Gap between bands 1 and 2 in the continuum model of graphene twisted by 1.5°, with a 100 meV bias

Write wave vectors in the basis of two unit moiré reciprocal vectors, the second 60° anticlockwise of the first, so that G has integer entries and K = (1/3, 1/3). In one valley and in meV, layer 1 has 450 σ·p + 50 with p = k + G + K, and layer 2 has 450 σ·p − 50 with p = k + G − K. Tunnelling from 2 to 1 is T = Σ (100 σ·n) exp(iq·r), over q = (−1/3, −1/3), (2/3, −1/3), (−1/3, 2/3), where n is q's direction turned anticlockwise by 90°. Number the bands in order as …, −1, 1, …, continuing from the bare cones. Bound Δ = min E₂(k) − max E₁(k).

Bounds, including those on ‖W‖ and |k| below, are rounded outwards (lower ones down, upper ones up). Percentages and bounds on Δ come from the printed numbers.

T has two off-diagonal entries, each 100 times a sum of three phases. So W, which is all of H but the kinetic term, has ‖W‖ ≤ 3×100 + 50 = 350.

H has no lowest level, so a truncated matrix A gives no bound by itself. In the window |E| < 300, and for |k| ≤ 0.578, an omitted wave keeps a margin d = 450(|G ± K| − 0.578) − 350 − 300. If every d is positive, the omitted block of H − E has an inverse between ±1/d, even while W is being switched on. So by the Schur complement, with N states kept, bands 1 and 2 lie between levels N/2 + 1 and N/2 + 2 of A − R and the same levels of A + R, where R = Σ W|p⟩⟨p|W/d over the omitted states. A bound counts only if it falls inside the window. Where a coarse search puts the edges:

states | least d | E₁ at Γ, in A | certified | E₂ at (2/9, −1/9), in A | certified
24 | 450(√(7/3) − 0.578) − 650 ≈ −223 | 71.05 | no bound | 155.88 | no bound
48 | 450(√(13/3) − 0.578) − 650 ≈ 27 | 70.98 | [69.6, 71.5] | 155.68 | [114, 157]
108 | 450(√(25/3) − 0.578) − 650 ≈ 389 | 70.990 | [70.990, 70.991] | 155.682 | [155.681, 155.682]

In A, E₁ is too low with 48 states and too high with 24 states, and E₂ is too high with 24 states. Threefold rotations leave 1/3 of the zone, a polygon with corners Γ = (0, 0), M′ = (1/2, −1/2), M = (0, 1/2), K′ = (2/3, −1/3) and K = (1/3, 1/3).

k | bare cones | E₁ | E₂
Γ | 260, 260 | [70.9, 71.0] | [163.0, 163.1]
M′ | 130, 130 | [27.1, 27.2] | [188.9, 189.0]
K | 0, 260 | [−18.6, −18.5] | [256.1, 256.2]
K′ | 0, 260 | [18.5, 18.6] | [194.1, 194.2]

A is affine in k. On a triangle, the top Ritz value of A + R in the centre's states up to band 1 is convex, and so greatest at a corner. Six triangles give E₁ ≤ 104.4:

corners | top Ritz value there
Γ, M, (1/6, 1/6) | 104.4, 42.3, 35.8
Γ, (1/3, −1/6), K | 104.4, 74.6, 29.3
Γ, M′, (1/3, −1/6) | 99.8, 48.4, 56.8
(1/6, 1/6), M, K | 38.0, 36.5, −10.5
(1/3, −1/6), M′, K′ | 58.6, 45.1, 33.5
(1/3, −1/6), K′, K | 65.0, 59.6, 35.5

For E₂, add to A − R a large multiple of the projector on the centre's states up to band 1. By its rank, the least eigenvalue is still at most the level that bounds E₂. That is concave, and so least at a corner. Six triangles give E₂ ≥ 122.0:

corners | least eigenvalue there
Γ, M, (1/6, 1/6) | 122.0, 165.0, 193.9
Γ, (1/3, −1/6), K | 122.0, 134.1, 208.2
Γ, M′, (1/3, −1/6) | 127.0, 161.9, 153.0
(1/6, 1/6), M, K | 190.1, 177.6, 250.0
(1/3, −1/6), M′, K′ | 149.4, 170.3, 185.6
(1/3, −1/6), K′, K | 141.5, 163.3, 196.7

Conversely, E₁ ≥ 70.99 at Γ and E₂ ≤ 155.28 at (3/16, −3/32), found by the bisection below, so Δ ≤ 84.29. The slack is the distance to that, as a share of its size. Now bisect the worst cell repeatedly, each half keeping its parent's bound if that is better.

triangles | max E₁ ≤ | min E₂ ≥ | Δ ≥ | slack | time
6 + 6 | 104.4 | 122.0 | 17.6 | 79% | 0.2 s
24 + 24 | 72.8 | 147.8 | 75.0 | 11% | 0.9 s
100 + 100 | 71.00 | 155.14 | 84.14 | 0.18% | 3.8 s

So 84.14 ≤ Δ ≤ 84.29 meV. Discarding the cells whose bounds rule them out puts the maximum within 0.00029 of Γ, up to symmetry.